Three-photon Rabi model with a Kerr term: second level of a sector

A doublet (σz = ±1, σ₊ = σ₋† = |↑⟩⟨↓|) couples to an untruncated oscillator a. In units of a's quantum,
H = a†a + 1.5σz + 0.25a†²a² + 0.05(a³ + a†³)(σ₊ + σ₋).
Enclose the second-lowest eigenvalue E among the states that H connects to |0,↓⟩ (no quanta).

Bounds are rounded outwards (lower ones down, upper ones up). Gaps and percentage errors come from the printed numbers.

a³σ₊ annihilates |0,↓⟩, and a†³σ₊ and a†³σ₋ alternately generate |0,↓⟩, |3,↑⟩, |6,↓⟩, |9,↑⟩, |12,↓⟩, …. In this chain d(n) = ⟨n|H|n⟩ and β(n) = ⟨n−1|H|n⟩², counting sites from 0.
|6j,↓⟩: d(2j) = 6j − 1.5 + 0.25(6j)(6j−1) = 9j² + 4.5j − 1.5, β(2j) = 0.0025(6j)(6j−1)(6j−2).
|6j+3,↑⟩: d(2j+1) = (6j+3) + 1.5 + 0.25(6j+3)(6j+2) = 9j² + 13.5j + 6, β(2j+1) = 0.0025(6j+3)(6j+2)(6j+1).
Thus d = −1.5, 6, 12, 28.5, 43.5, 69, 93, 127.5, … and β = 0, 0.015, 0.3, 1.26, 3.3, 6.825, 12.24, 19.95, ….

For any weight q > 0, a link can lower the energy by at most qψ(n)² + (β/q)ψ(n−1)², by a completed square. So H ≥ diag R, with R(n) = d(n) − q(n) − β(n+1)/q(n+1) and q(0) = 0. For the tail, q(2j) = 0.125(6j)(6j−1) and q(2j+1) = 0.25(6j+3)(6j+2) give
R(2j) = 9j² + 4.5j − 1.5 − 0.125(6j)(6j−1) − 0.01(6j+1) = 4.5j² + 5.19j − 1.51,
R(2j+1) = 9j² + 13.5j + 6 − 0.25(6j+3)(6j+2) − 0.02(6j+4) = 5.88j + 4.42.
Beyond site 4, R(n) ≥ R(5) = 16.18 ≥ x = 5.951, so there the pivots of H − x, eliminated inwards by p(n) = d(n) − x − β(n+1)/p(n+1), are at least q(n). From q(5) = 52.5, rounding down:
p(4): 37.549 − 6.825/52.5 → 37.419
p(3): 22.549 − 3.3/37.419 → 22.46
p(2): 6.049 − 1.26/22.46 → 5.992
p(1): 0.049 − 0.3/5.992 → −0.002
p(0): −7.451 + 0.015/0.002 → 0.049
With one negative pivot, Sylvester's law of inertia allows at most one level below x, so E ≥ 5.951.

Cutting the chain after site 4 can only raise each level (Ritz). At x = 5.953, rounding up:
p(4): 37.547 → 37.547
p(3): 22.547 − 3.3/37.547 → 22.46
p(2): 6.047 − 1.26/22.46 → 5.991
p(1): 0.047 − 0.3/5.991 → −0.003
p(0): −7.453 + 0.015/0.003 → −2.453
Two are negative, so E < 5.953.

Likewise, with more digits and enough sites to converge, for levels 1 to 3:
level | uncoupled | lower | upper
1 | −1.5 | −1.5021 | −1.5020
2 | 6 | 5.9519 | 5.9520
3 | 12 | 11.9735 | 11.9736
Levels 2 and 3 stay at least 6.02 apart.

Levels 1 to 3 have the mean spacing D ≈ 6.74. Each row is a separate certificate, whose pivots keep more digits than the worked ones.
last site kept | lower (pivots) | upper (chain cut there) | gap/D | time
1 | 5.922 | 6.002 | 0.012 | 4 ms
2 | 5.95183 | 5.95241 | 8.6e-5 | 5 ms
3 | 5.9519434 | 5.9519476 | 6.2e-7 | 5 ms
4 | 5.9519457584 | 5.9519457648 | 9.5e-10 | 5 ms

The uncertified eigenvector's largest weight is 99% on |3,↑⟩, with ⟨a†a⟩ ≈ 3.02 and ⟨σz⟩ ≈ 0.983. Second-order perturbation theory about site 1 gives 6 + 0.015/7.5 − 0.3/6 ≈ 5.952000, which is too high by 8.0e-4% of D.